An off-centre donor in a flat parabolic dot

The confinement has ω_x = 2 and ω_y = 2. In effective atomic units and without spin, H = ½p² + 2(x − 1)² + 2y² − 1/r. Enclose E, the lowest level with odd parity under y → −y, in the 2D continuum.

Bounds, including intermediate ones, are rounded outwards (lower ones down, upper ones up). Gaps and percentages come from the printed numbers.

Expanded, H = H₀ − 1/r with H₀ = ½p² + 2r² − 4x + 2. Its normal modes have Ω = 2 along x; Ω = 2 along y, with one quantum of 2 for the odd parity. So its spectrum in the sector starts at E₀ = 4.

Dropping the harmonic terms leaves the Coulomb level n = 3/2, so E ≥ −2/9. Giving 0.15p² to the attraction puts its level n = 3/2 at −(2/9)/0.3. Then H₀ − 0.15p² starts at 4·√0.7 ≥ 3.3466. Together, E ≥ 2.6058. From above, the trial function r e^(−λr) with n, abs(m) = 3/2, 1 has ⟨H⟩ = 0.5λ² − (2/3)λ + 2 + 10/λ², and λ = 2.3 gives E ≤ 5.0021.

To prove E ≥ ε, show that H − ε has no negative eigenvalue. For a share t of the kinetic energy, write H − ε = [t(p² + λ²)/2 − 1/r] + W. The bracket is diagonal in the Sturmians, which are Coulomb functions with the common exponent λ and ⟨1/r⟩ = 1. Its entries are tλn − 1, with n = radial nodes + |m| + ½, so only the first few are negative. If W ≥ 0, then W ≥ WP(PWP)⁻¹PW for any projector P (Aronszajn), and with P on a few Sturmians that leaves a finite matrix. For one function φ, with w = ⟨s, Wφ⟩ on each Sturmian s, the determinant changes sign, so that one negative eigenvalue is lifted, if ⟨φ, Wφ⟩ + Σw²/(tλn − 1) < 0. Sturmians left out of a table have w = 0.

Take t = 0.16, λ = 3 and ε = 2.94. Then H₀ − 0.08p² starts at 4·√0.84 ≥ 3.6660. That is at least ε + tλ²/2 = 3.66, so W ≥ 0. For the single Sturmian φ with n, abs(m) = 3/2, 1,
  Wφ = [3.78/r − 5.44 + 2r² − 4x]φ.
The table has each operator's element between s and φ at λ = 1. By scaling, w is their sum with the weights −5.44/3 ≈ −1.8133, 2/3³ ≈ 0.074074 and −4/3² ≈ −0.44444, plus 3.78 for s = φ.
s (n, abs(m)) | overlap | r² | x | w | tλn − 1 | w²/(tλn − 1)
3/2, 1 | 3/2 | 15/2 | 0 | 1.616 | −0.28 | −9.327
5/2, 1 | −√3/2 | −15√3/2 | 0 | 0.6081 | 0.2 | 1.849
5/2, 2 | 0 | 0 | 5√3/4 | −0.9622 | 0.2 | 4.629
7/2, 1 | 0 | 15√6/4 | 0 | 0.6804 | 0.68 | 0.6808
7/2, 2 | 0 | 0 | −√15/4 | 0.4303 | 0.68 | 0.2723
9/2, 1 | 0 | −3√10/4 | 0 | −0.1757 | 1.16 | 0.02661
The last column and ⟨φ, Wφ⟩ = 1.616 add up to −0.25 < 0. That lifts the bracket's only negative entry, so E ≥ 2.94.

Now P takes all Sturmians with n ≤ N. The upper bound is Rayleigh–Ritz's in the same shells, with its own λ, and both are checked in interval arithmetic.
N | functions | λ | t | lower | upper | gap/binding | seconds, given λ
3/2 | 1 | 2.9 | 0.167 | 2.94 | 5.1 | 2.4 | 0.03
5/2 | 3 | 3.5 | 0.118 | 3.033 | 3.77 | 0.82 | 0.01
7/2 | 6 | 4 | 0.092 | 3.074 | 3.34 | 0.30 | 0.01
11/2 | 15 | 4 | 0.0898 | 3.0977 | 3.130 | 0.036 | 0.02
15/2 | 28 | 4 | 0.08952 | 3.10059 | 3.1031 | 0.0028 | 0.03
21/2 | 55 | 5 | 0.06187 | 3.100802 | 3.100889 | 9.7e-5 | 0.06
29/2 | 105 | 6 | 0.0449 | 3.1008475 | 3.10085115 | 4.1e-6 | 0.09
41/2 | 210 | 6 | 0.044 | 3.1008509898 | 3.1008509910 | 1.3e-9 | 0.09
The binding energy obeys 0.8991490090 ≤ E₀ − E ≤ 0.8991490102, and relative gaps use its lower end. The earlier lower bounds fall short of the best upper one by 370% (free atom), 55% (shared kinetic energy) and 18% (one-function projection).

Keeping only the lowest angular momenta, at N = 21/2 and the same λ, with t searched afresh:
max abs(m) | its weight in ψ at N = 41/2 (uncertified) | lower | upper
1 | 0.5023 | 2.79 | 4.7
2 | 0.3646 | 3.045 | 3.57
3 | 0.1095 | 3.094 | 3.22
4 | 0.0205 | 3.1003 | 3.122
5 | 0.0028 | 3.10076 | 3.1038

The best Ritz function's moments (uncertified), with the first trial's in brackets, are ⟨1/r⟩ ≈ 0.964 (1.53), ⟨x²⟩ ≈ 0.980 (0.236), ⟨y²⟩ ≈ 0.691 (0.709) and ⟨x⟩ ≈ 0.851 (0).

Varying the offset, which leaves E₀ the same:
offset | binding at least | at most
0.1 | 1.31908 | 1.31909
0.6 | 1.13924 | 1.13925
1 | 0.89914 | 0.89915
1.3 | 0.73489 | 0.73491

The sector's lowest level of H + gx is concave in g, and its slope is the mean ⟨x⟩. So the chords between lower bounds at ±g and E ≤ 3.1008509910 enclose that mean.
g | lower at g | lower at −g | mean ≥ | ≤
1 | 3.8231755384 | 2.1152164232 | 0.72 | 0.99
0.1 | 3.1845858643 | 3.0144703602 | 0.837 | 0.864
0.01 | 3.1093431897 | 3.0923323311 | 0.8492 | 0.8519